Handy–Bessis bounds for a superconducting island with Josephson energy −15 cos φ − 0.8 sin 2φ

A superconducting island has H = 4n² + V in units of its charging energy e²/2C, with V = −15 cos φ − 0.8 sin 2φ. The phase φ has period 2π, and n = −i d/dφ counts Cooper pairs, with no cut-off. V has a local minimum of −15.1 at φ ≈ 0.105; a local maximum of 15.1 at φ ≈ 3.04. Bound the lowest level, E₀.

Bounds, including derived ones, are rounded outwards (lower ones down, upper ones up). Widths come from the printed numbers.

The lowest state has no node, so cₜ = ∫ψ cos tφ dφ and sₜ = ∫ψ sin tφ dφ are the moments of a positive measure. For a test function h, (H − E)h = R with
  R = −4h″ + (−15 cos φ − 0.8 sin 2φ − E)h.
At E = E₀, ∫Rψ dφ = 0. Taking h = cos tφ and sin tφ gives
  −7.5cₜ₊₁ + [4t² − E]cₜ − 7.5cₜ₋₁ − 0.4sₜ₊₂ + 0.4sₜ₋₂ = 0
  0.4cₜ₊₂ − 0.4cₜ₋₂ − 7.5sₜ₊₁ + [4t² − E]sₜ − 7.5sₜ₋₁ = 0
With c₀ = 1, in terms of E, c₁, s₁ and c₂,
  s₂ = −1.25E − 18.75c₁
  c₃ = (−375E − 5609c₁ − 160s₁ + 40Es₁)/16
  s₃ = −18.75 + 10c₁ − 2.5Ec₁ − s₁ − 18.75c₂
  c₄ = (−5609 + 800E − 50E² + 15000c₁ − 1500Ec₁ − 5625c₂)/16
  s₄ = (28125E + 419475c₁ + 12000s₁ − 3000Es₁ + 2560c₂ − 160Ec₂)/64

Their Toeplitz matrix must be positive. Where that fails, some h has R > 0, which the integral above forbids at E₀. At E = −11,
  h = 2.6 + 2 cos φ + cos 2φ
  h″ = −2 cos φ − 4 cos 2φ
  R = 13.6 − 16.5 cos φ − 0.8 sin φ + 12 cos 2φ − 2.08 sin 2φ − 7.5 cos 3φ − 0.8 sin 3φ − 0.4 sin 4φ
R is positive, with minimum 0.57 at φ ≈ 0.227. As h > 0 too, the local energy E + R/h exceeds E, and E₀ > −11 (Barta).
At E = −9.84,
  h = 152.1 + 196.5 cos φ + 10.4 sin φ + 60 cos 2φ + 8.5 sin 2φ + 10 cos 3φ + 3 sin 3φ + cos 4φ + 0.8 sin 4φ
  h″ = −196.5 cos φ − 10.4 sin φ − 240 cos 2φ − 34 sin 2φ − 90 cos 3φ − 27 sin 3φ − 16 cos 4φ − 12.8 sin 4φ
  R = 19.514 − 17.3 cos φ + 5.586 sin φ + 1.33 cos 2φ − 2.14 sin 2φ + 5.06 cos 3φ − 10.83 sin 3φ + 2.24 cos 4φ + 12.572 sin 4φ − 6.3 cos 5φ − 10 sin 5φ + 0.32 cos 6φ − 0.4 sin 6φ
R is positive, with minimum 0.25 at φ ≈ −1.00. Also h > 0, so E₀ > −9.84.
At E = −7.5,
  h = −1.5 − 3 cos φ − 0.6 sin φ − cos 2φ
  h″ = 3 cos φ + 0.6 sin φ + 4 cos 2φ
  R = 11.25 − 4.26 cos φ − 5.7 sin φ − cos 2φ + 5.7 sin 2φ + 7.26 cos 3φ + 1.2 sin 3φ + 0.4 sin 4φ
R is positive, with minimum 0.55 at φ ≈ −0.814. Here h changes sign at φ ≈ −1.54 and 2.11. Kept only where h < 0, so that hR < 0, the test function is a trial state of energy below E, so E₀ < −7.5.
At E = −9.78,
  h = −147.2 − 198 cos φ − 8.6 sin φ − 59 cos 2φ − 9.3 sin 2φ − 10 cos 3φ − 2.5 sin 3φ − cos 4φ − sin 4φ
  h″ = 198 cos φ + 8.6 sin φ + 236 cos 2φ + 37.2 sin 2φ + 90 cos 3φ + 22.5 sin 3φ + 16 cos 4φ + 16 sin 4φ
  R = 49.104 − 73.5 cos φ + 26.442 sin φ + 39.38 cos 2φ − 39.144 sin 2φ − 11.24 cos 3φ + 42 sin 3φ − 2.5 cos 4φ − 31.43 sin 4φ + 6.5 cos 5φ + 11.5 sin 5φ − 0.4 cos 6φ + 0.4 sin 6φ
R is positive, with minimum 0.60 at φ ≈ 0.597. Here h changes sign at φ ≈ −3.04 and 2.76, so E₀ < −9.78.
The table has the best bounds found as more moments are used, each with an exactly checked h. Diagonalization guides the search for E. The interval's width is relative to the first excitation energy, E₁ − E₀ ≈ 9.90.

moments up to | matrix size | E₀ | width | seconds
harmonic 2 | 3 | [−15.2, 15.1] | 3.1 | 0.02
harmonic 4 | 5 | [−10.7, −8.2] | 0.25 | 0.03
harmonic 6 | 7 | [−9.831, −9.788] | 0.0043 | 0.03
harmonic 8 | 9 | [−9.81048, −9.81020] | 2.8×10⁻⁵ | 0.05
harmonic 10 | 11 | [−9.81033925, −9.81033843] | 8.3×10⁻⁸ | 0.06

Let E* be the lowest level for V = −15 cos φ − 0.4 sin 2φ. With test functions h,
  R = −4h″ + (−15 cos φ − 0.4 sin 2φ − E)h
  −7.5cₜ₊₁ + [4t² − E]cₜ − 7.5cₜ₋₁ − 0.2sₜ₊₂ + 0.2sₜ₋₂ = 0
  0.2cₜ₊₂ − 0.2cₜ₋₂ − 7.5sₜ₊₁ + [4t² − E]sₜ − 7.5sₜ₋₁ = 0
  s₂ = −2.5E − 37.5c₁
  c₃ = −93.75E − 1405.25c₁ − 20s₁ + 5Es₁
  s₃ = −37.5 + 20c₁ − 5Ec₁ − s₁ − 37.5c₂
At E = −11,
  h = 2.7 + 2 cos φ + cos 2φ
  h″ = −2 cos φ − 4 cos 2φ
  R = 14.7 − 18 cos φ − 0.4 sin φ + 12 cos 2φ − 1.08 sin 2φ − 7.5 cos 3φ − 0.4 sin 3φ − 0.2 sin 4φ
R is positive, with minimum 0.93 at φ ≈ 0.119. Also h > 0, so E* > −11.
At E = −8,
  h = −1.76 − 3 cos φ − 0.3 sin φ − cos 2φ
  h″ = 3 cos φ + 0.3 sin φ + 4 cos 2φ
  R = 8.42 − 2.04 cos φ − 3 sin φ − 1.5 cos 2φ + 2.954 sin 2φ + 7.44 cos 3φ + 0.6 sin 3φ + 0.2 sin 4φ
R is positive, with minimum 0.070 at φ ≈ −0.892. Here h changes sign at φ ≈ −1.75 and 2.11, so E* < −8.
Moments up to harmonic 10 put E* in [−9.79292361, −9.79292333], and E* − E₀ in [0.01741482, 0.01741592].